Ising model on the trillium lattice, with J₁, J₂, J₃ and Y

The infinite trillium lattice has sites (2,1,−1), (0,0,0), (−1,2,1), (1,−1,2), repeated with periods (4,0,0), (0,4,0) and (0,0,4), with metric R² = x² + y² + z². Each site has a spin σ = ±1, and H = Σ J σᵢσⱼ + Σ Y σᵢσⱼσₖσₗ, counting each pair once, with couplings labelled by symmetry class. Y acts on every image of the tetrahedron (2,1,−1), (0,0,0), (4,0,0), (3,2,1) (6 per site).

class | R² | example | pairs per site
1 | 6 | (2,1,−1) to (0,0,0) | 3
2 | 14 | (0,0,0) to (3,2,1) | 6
3 | 16 | (0,0,0) to (4,0,0) | 3

Bound the ground-state energy per site, E₀, for (J₁, J₂, J₃, Y) = (−6, 1, 4, 1), (10, −3, −4, 3), (10, 6, 11, −4) and (4, −3, 1, 2).

With spatial averages C = ⟨σᵢσⱼ⟩ and U = ⟨σᵢσⱼσₖσₗ⟩, the energy per site is E = 3J₁C₁ + 6J₂C₂ + 3J₃C₃ + 6YU. An inequality that holds in every state of a small cluster can be averaged over all the cluster's symmetry images. That makes it a linear constraint on these moments in any configuration, periodic or not. Below, a, b, c, … are the values on a cluster's sites, in order, and brackets give the classes of their pairs. Each step adds a constraint that the last optimum violates, and minimizes E again. The steps were picked from a wider search, with the final certificate known.

For (−6, 1, 4, 1), E = −18C₁ + 6C₂ + 12C₃ + 6U. Term by term, E ≥ −42 at the moments (C₁, C₂, C₃, U) = (1, −1, −1, −1).
On the triangle a (2,1,−1), b (0,0,0), c (4,0,0) [ab, ac in class 1; bc in 3], ⟨(b+c−a)²⟩ = 3 − 4C₁ + 2C₃ ≥ 1, as the sum is odd, so L₁ = 1 − 2C₁ + C₃ ≥ 0. It was −2 at the last optimum; now linear programming gives E ≥ −24 at (0, −1, −1, −1).
On the triangle a (0,0,0), b (4,0,0), c (2,1,3) [ac, bc in 2; ab in 3], (a+b+c)² ≥ 1 gives L₂ = 1 + 2C₂ + C₃ ≥ 0. It was −2; now E ≥ −18 at (1, −1, 1, −1).
On (2,1,−1), (0,0,0), (−1,2,1) [ab, bc in 1; ac in 2], (a−b+c)² ≥ 1 gives L₃ = 1 − 2C₁ + C₂ ≥ 0. It was −2, but (1/3, −1/3, −1/3, −1) still reaches −18.
On the tetrahedron a (2,1,−1), b (0,0,0), c (4,0,0), d (3,2,1) [ab, ac, ad, cd in 1; bd in 2; bc in 3; abcd in U], ⟨(1−a)(1+b)(1+c)(1−d) + (1+a)(1−b)(1−c)(1+d)⟩ = 2 − 4C₁ − 2C₂ + 2C₃ + 2U, so L₄ = 1 − 2C₁ − C₂ + C₃ + U ≥ 0. It was −2/3; now E ≥ −14 at (1/3, −1/3, −1/3, −1/3).
The certificate is E + 14 = L₁ + 5L₂ + 2L₃ + 6L₄, in which no term is negative. From above, a search of periodic cells suggests σ = −1 only where y + z ≡ 0, 1, 7 mod 8 (8-site cell). Per cell 8 of 24, 32 of 48 and 16 of 24 pairs are antiparallel, which matches the optimum, so E₀ = −14.
Relative to the ordering energy (a uniformly random configuration’s energy minus this one’s), 14, the gap went 200%, 71%, 29%, 29%, 0, and dropping one constraint reopens it to 7.1% (L₁), 71% (L₂), 29% (L₃) or 29% (L₄). For general couplings the multipliers are (4J₃ − J₁ − 4J₂ − 16Y)/2 on L₁, (J₁ + 4J₂ + 2J₃ + 4Y)/2 on L₂, 2J₂ + 2Y − J₁ − 2J₃ on L₃ and 6Y on L₄. Varying J₂ alone, the proof holds for 0 ≤ J₂ ≤ 3/2. Below 0 the structure is beaten by σ = −1 only where x + y + z ≡ 0, 2 mod 8 (8-site cell), with moments (0, 0, −1, 0).

For (10, −3, −4, 3), E = 30C₁ − 18C₂ − 12C₃ + 18U. With L₁ to L₄, E ≥ −78 at (−1, 1, 1, −1).
On (0,0,0), (4,0,0), (3,2,1) [bc in 1; ac in 2; ab in 3], (b+c−a)² ≥ 1 gives L₅ = 1 + C₁ − C₂ − C₃ ≥ 0. It was −2; now E ≥ −54 at (−1, 1, −1, −1).
On (−2,1,−1), (0,0,0), (−1,2,1) [all pairs in class 1], (a+b+c)² ≥ 1 gives L₆ = 1 + 3C₁ ≥ 0. It was −2; now E ≥ −40 at (−1/3, 2/3, 0, −1).
On (0,0,0), (3,2,1), (1,3,2) [bc in 1; ab, ac in 2], (b+c−a)² ≥ 1 gives L₇ = 1 + C₁ − 2C₂ ≥ 0. It was −2/3; now E ≥ −38 at (−1/3, 1/3, 1/3, −1).
On the sites of L₄, ⟨(1−a)(1−b)(1+c)(1+d) + (1+a)(1+b)(1−c)(1−d)⟩ = 2 − 2C₂ − 2C₃ + 2U, so L₈ = 1 − C₂ − C₃ + U ≥ 0. It was −2/3; now E ≥ −30 at (−1/3, 1/3, −1/3, −1).
On the sites of L₄, ⟨(1−a)(1−b)(1−c)(1−d) + (1+a)(1+b)(1+c)(1+d)⟩ = 2 + 8C₁ + 2C₂ + 2C₃ + 2U, so L₉ = 1 + 4C₁ + C₂ + C₃ + U ≥ 0. It was −4/3; now E ≥ −26 at (−1/3, 1/3, 1/3, −1/3).
On a (2,1,−1), b (0,0,0), c (4,0,0), d (3,2,1), e (1,−1,2) [ab, ac, ad, be, cd in 1; ae, bd, ce, de in 2; bc in 3], ⟨(a−b+c+d−e)²⟩ = 5 + 6C₁ − 8C₂ − 2C₃ ≥ 1, so L₁₀ = 2 + 3C₁ − 4C₂ − C₃ ≥ 0. It was −2/3; now E ≥ −74/3 at (−1/3, 1/9, 5/9, −1/3).
The certificate is E + 74/3 = (8/3)L₆ + 14L₈ + 4L₉ + 2L₁₀. Take σ = +1 only where z ≡ 0 mod 3 (12-site cell). Per cell 24 of 36, 32 of 72 and 8 of 36 pairs are antiparallel, which matches the optimum, so E₀ = −74/3.
Relative to the ordering energy, 74/3, the gap went 216%, 119%, 62%, 54%, 22%, 5.4%, 0, and dropping one constraint reopens it to 41% (L₈), 22% (L₉) or 5.4% (L₁₀). Dropping just L₆ costs nothing. The simpler choice of σ = −1 only where z ≡ 0 mod 2 (4-site cell) has moments (−1/3, −1/3, 1, −1/3), so the certificate's nonzero term is L₁₀ = 4/3, and it lies 2·(4/3) = 8/3 above the lower bound.

For (10, 6, 11, −4), E = 30C₁ + 36C₂ + 33C₃ − 24U. With L₁ to L₁₀, E ≥ −129/2 at (−1/4, 0, −1, 1).
On the sites of L₁, (a+b+c)² ≥ 1 gives L₁₁ = 1 + 2C₁ + C₃ ≥ 0. It was −1/2; now E ≥ −57 at (−1/3, −1/3, −1/3, 1).
On a (2,1,−1), b (0,0,0), c (−1,2,1), d (3,2,1), e (1,−1,2) [ab, ad, bc, be in 1; ac, ae, bd, ce, de in 2; cd in 3], ⟨(a+b+c+d+e)²⟩ = 5 + 8C₁ + 10C₂ + 2C₃ ≥ 1, so L₁₂ = 2 + 4C₁ + 5C₂ + C₃ ≥ 0. It was −4/3, but (−1/7, −1/7, −5/7, 1) still reaches −57.
On the sites of L₄, ⟨(1−a)(1−b)(1−c)(1+d) + (1+a)(1+b)(1+c)(1−d)⟩ = 2 − 2C₂ + 2C₃ − 2U, so L₁₃ = 1 − C₂ + C₃ − U ≥ 0. It was −4/7; now E ≥ −47 at (0, −1/3, −1/3, 1).
On the sites of L₄, ⟨(1−a)(1+b)(1+c)(1+d) + (1+a)(1−b)(1−c)(1−d)⟩ = 2 − 4C₁ + 2C₂ + 2C₃ − 2U, so L₁₄ = 1 − 2C₁ + C₂ + C₃ − U ≥ 0. It was −2/3; now E ≥ −219/5 at (−1/5, −1/5, −1/5, 1).
On a (2,1,−1), b (0,0,0), c (4,0,0), d (3,2,1), e (2,1,3), add these lines, whose means follow the arrows:
  ab + de → 2C₁
  2be + bd + ce → 4C₂
  ae + bc → 2C₃
  −(abcd + acde) → −2U
Over 2⁵ states the least sum is −2, so L₁₅ = 1 + C₁ + 2C₂ + C₃ − U ≥ 0. It was −4/5; now E ≥ −33 at (0, 0, −1, 0).
The certificate is E + 33 = 5L₁₁ + 4L₁₃ + 20L₁₅ + 4(1 + C₃). Take σ = −1 only where x + y + z ≡ 0, 2 mod 8 (8-site cell). Per cell 12 of 24, 24 of 48 and 24 of 24 pairs are antiparallel, which matches the optimum, so E₀ = −33.
Relative to the ordering energy, 33, the gap went 95%, 73%, 73%, 42%, 33%, 0, and dropping one constraint reopens it to 10% (L₁₃) or 33% (L₁₅). Dropping just L₁₁ costs nothing. As U = (1/6)L₁₁ − (2/3)L₁₃ − (1/3)L₁₅ + (5/6)(1 + C₃), any configuration within ε of E₀ has −(1/6)ε ≤ U ≤ (5/24)ε.

For (4, −3, 1, 2), E = 12C₁ − 18C₂ + 3C₃ + 12U. With L₁ to L₁₅, E ≥ −129/7 at (−1/7, 3/7, −1/7, −5/7).
On a (2,1,−1), b (0,0,0), c (4,0,0), d (3,2,1), e (1,−1,2), add:
  2be + ac + ad + cd − ab → 4C₁
  −bd − 2(ae + ce + de) → −7C₂
  −bc → −C₃
  abcd → U
Over 2⁵ states the least sum is −3, so L₁₆ = 3 + 4C₁ − 7C₂ − C₃ + U ≥ 0. It was −8/7; now E ≥ −177/11 at (−1/11, 3/11, −1/11, −9/11).
On a (2,1,−1), b (0,0,0), c (4,0,0), d (3,2,1), e (1,3,2), f (2,1,3), add:
  ab + ad + de + ef → 4C₁
  cf − (ae + bd) − 2be → −3C₂
  bc → C₃
  abcd + acdf + adef → 3U
Over 2⁶ states the least sum is −3, so L₁₇ = 3 + 4C₁ − 3C₂ + C₃ + 3U ≥ 0. It was −8/11; now E ≥ −14 at (0, 1/3, 0, −2/3).
The certificate is E + 14 = (7/4)L₄ + (5/8)L₈ + L₁₆ + (23/8)L₁₇. Take σ = +1 only where 2x + 2y + z ≡ 0, 1, 11 mod 12 (12-site cell). Per cell 18 of 36, 24 of 72 and 18 of 36 pairs are antiparallel, which matches the optimum, so E₀ = −14.
Relative to the ordering energy, 14, the gap went 32%, 15%, 0, and dropping one constraint reopens it to 17% (L₄), 3.2% (L₈), 7.1% (L₁₆) or 15% (L₁₇). For general couplings the multipliers are (3J₃ + 2Y − 3J₁ − 4J₂)/4 on L₄, (4J₂ + 22Y − 3J₁ − 15J₃)/8 on L₈, −J₂ − Y on L₁₆ and (3J₁ + 4J₂ + 3J₃ + 10Y)/8 on L₁₇. Varying J₃ alone, the proof holds for −4/3 ≤ J₃ ≤ 4/3.

The searches whose results were kept took 0.9 s.